Density-matrix conditions for uracil in the Hubbard model

The molecule is C₄H₄N₂O₂, with the SMILES O=C1C=CNC(=O)N1. Its eight heavy atoms, numbered in that order, have one π orbital each, and the eight bonds are 1–2–…–7, 2–8 and 6–8. The Hamiltonian is H = −t Σ hᵢⱼ + Σ εᵢnᵢ + U Σ nᵢ↑nᵢ↓, where hᵢⱼ = Σσ (c†ᵢσ cⱼσ + h.c.) hops along a bond. Here t = 1 and U = 1, so energies are in units of t. The site energy εᵢ is −1 on oxygens 1 and 7, −2 on nitrogens 5 and 8, and 0 elsewhere.

We bound E₀, the lowest energy of this finite lattice model with 10 π electrons and any spin, by minimizing ⟨H⟩ under conditions that every two-electron density matrix obeys. The dual solutions are verified in interval arithmetic.

Bounds are rounded outwards (lower ones down, upper ones up). Gaps and percentages come from the printed numbers.

The Hückel levels are −3.174, −2.477, −1.738, −1.239, −0.808, 0.647, 1.023 and 1.766, so 10 free electrons close a shell below a gap of 1.455. The best determinant found gives E₀ ≤ −15.3652 and a Lanczos vector of spin 0 over 3136 determinants gives E₀ ≤ −15.4459, a correlation energy of 0.0807.

Averaged over spin rotations, the one- and two-electron density matrices have 1108 distinct entries, which fix ⟨H⟩ and are tied by ⟨Σnᵢ⟩ = 10 and ⟨c†c(Σnᵢ − 10)⟩ = 0. Condition D asks for ⟨A†A⟩ ≥ 0 for every combination A of products cc, which gives blocks of 36 singlet and 28 triplet pairs. Alone, it lets all 45 electron pairs take the ground state of two electrons with the one-body terms divided by 9. That energy is at least −0.6531 for a singlet and −0.6279 for a triplet, so E₀ ≥ 45×(−0.6531) = −29.3895. This puts 8.01 electrons in one orbital.

Q does the same for c†c†, and G for c†c less a constant, with 64 charge and 64 spin operators. T1 and T2 ask for ⟨A†A + AA†⟩ ≥ 0 with A made of ccc or of c†cc, in which three-electron terms cancel. Here their terms lie on at most two atoms or on one of the 10 connected triples.

conditions | largest block | seconds | E₀ ≥ | gap/correlation energy
DQ | 36 | 1.4 | −15.614 | 208%
DG | 64 | 2.5 | −15.4702 | 30%
DQG | 64 | 3.4 | −15.4526 | 8.3%
DQG + T1 | 76 | 4.1 | −15.4515 | 6.9%
DQG + T2 terms within a bond | 64 | 3.1 | −15.4526 | 8.3%
DQG + T2 terms on any two atoms | 176 | 5.8 | −15.4510 | 6.3%
DQG + T1 + T2 | 236 | 13 | −15.4486 | 3.3%

The optima found violate the missing conditions by these lowest eigenvalues, for A with a unit vector of coefficients over distinct products of spin orbitals.

optimum | Q (singlet, triplet) | G (charge, spin) | T1 (spin ½, 3/2) | T2 (spin ½, 3/2)
D | −3.9, −3.9 | −15, −32 | −3.7, −3.2 | −24, −24
DQ | imposed | −0.043, −0.043 | −0.015, −0.0062 | −0.067, −0.040
DG | −0.012, −0.0020 | imposed | −0.0062, ≥ 0 | −0.0097, −0.0034
DQG | imposed | imposed | −0.00062, ≥ 0 | −0.00097, −0.00054
DQG + T1 | imposed | imposed | imposed | −0.00069, −0.00047

Taking one block out of DQG lowers its unrounded bound by 0.057 for G's spin block, 0.008 for Q's singlets, 0.005 for G's charge block, 0.002 for D's singlets and 0.001 for Q's triplets, and by under 0.001 for D's triplets. Some of the uncertified optimal moments compare with the trial state's as follows.

moment | DQ | DQG | all five | trial state
⟨n₁⟩ | 1.538 | 1.570 | 1.571 | 1.571
⟨n₂⟩ | 0.821 | 0.800 | 0.799 | 0.798
⟨n₃⟩ | 1.081 | 1.084 | 1.084 | 1.084
⟨n₄⟩ | 0.860 | 0.842 | 0.842 | 0.841
⟨n₅⟩ | 1.672 | 1.673 | 1.674 | 1.674
⟨n₁↑n₁↓⟩ | 0.548 | 0.599 | 0.600 | 0.601
⟨n₂↑n₂↓⟩ | 0.097 | 0.135 | 0.136 | 0.137
⟨n₃↑n₃↓⟩ | 0.212 | 0.256 | 0.258 | 0.258
⟨n₄↑n₄↓⟩ | 0.109 | 0.141 | 0.141 | 0.142
⟨n₅↑n₅↓⟩ | 0.680 | 0.691 | 0.693 | 0.695
⟨h₁₂⟩ | 1.384 | 1.364 | 1.365 | 1.366
⟨h₂₃⟩ | 0.960 | 0.989 | 0.987 | 0.987
⟨h₂₈⟩ | 0.830 | 0.843 | 0.844 | 0.844
⟨h₃₄⟩ | 1.567 | 1.558 | 1.560 | 1.562
⟨h₄₅⟩ | 0.880 | 0.890 | 0.890 | 0.888
⟨S₁·S₂⟩ | −0.293 | −0.203 | −0.202 | −0.202
⟨S₂·S₃⟩ | −0.139 | −0.109 | −0.106 | −0.105
⟨S₂·S₈⟩ | −0.090 | −0.073 | −0.072 | −0.072
⟨S₃·S₄⟩ | −0.379 | −0.284 | −0.284 | −0.284
natural occupation 4 | 1.984 | 1.992 | 1.993 | 1.993
natural occupation 5 | 1.981 | 1.984 | 1.984 | 1.984
natural occupation 6 | 0.020 | 0.018 | 0.017 | 0.016
natural occupation 7 | 0.019 | 0.009 | 0.009 | 0.009

As the electron number N varies, the first three rungs give these lower bounds.

N | best determinant | trial spin | E₀ ≤ | DQ | DG | DQG | last gap/correlation energy
8 | −14.857 | 0 | −14.970 | −15.189 | −15.023 | −14.997 | 24%
9 | −15.220 | 1/2 | −15.297 | −15.518 | −15.367 | −15.328 | 40%
10 | −15.3652 | 0 | −15.4459 | −15.614 | −15.4702 | −15.4526 | 8.3%
11 | −14.222 | 1/2 | −14.281 | −14.403 | −14.348 | −14.294 | 22%
12 | −12.7945 | 0 | −12.8619 | −12.941 | −12.930 | −12.8658 | 5.8%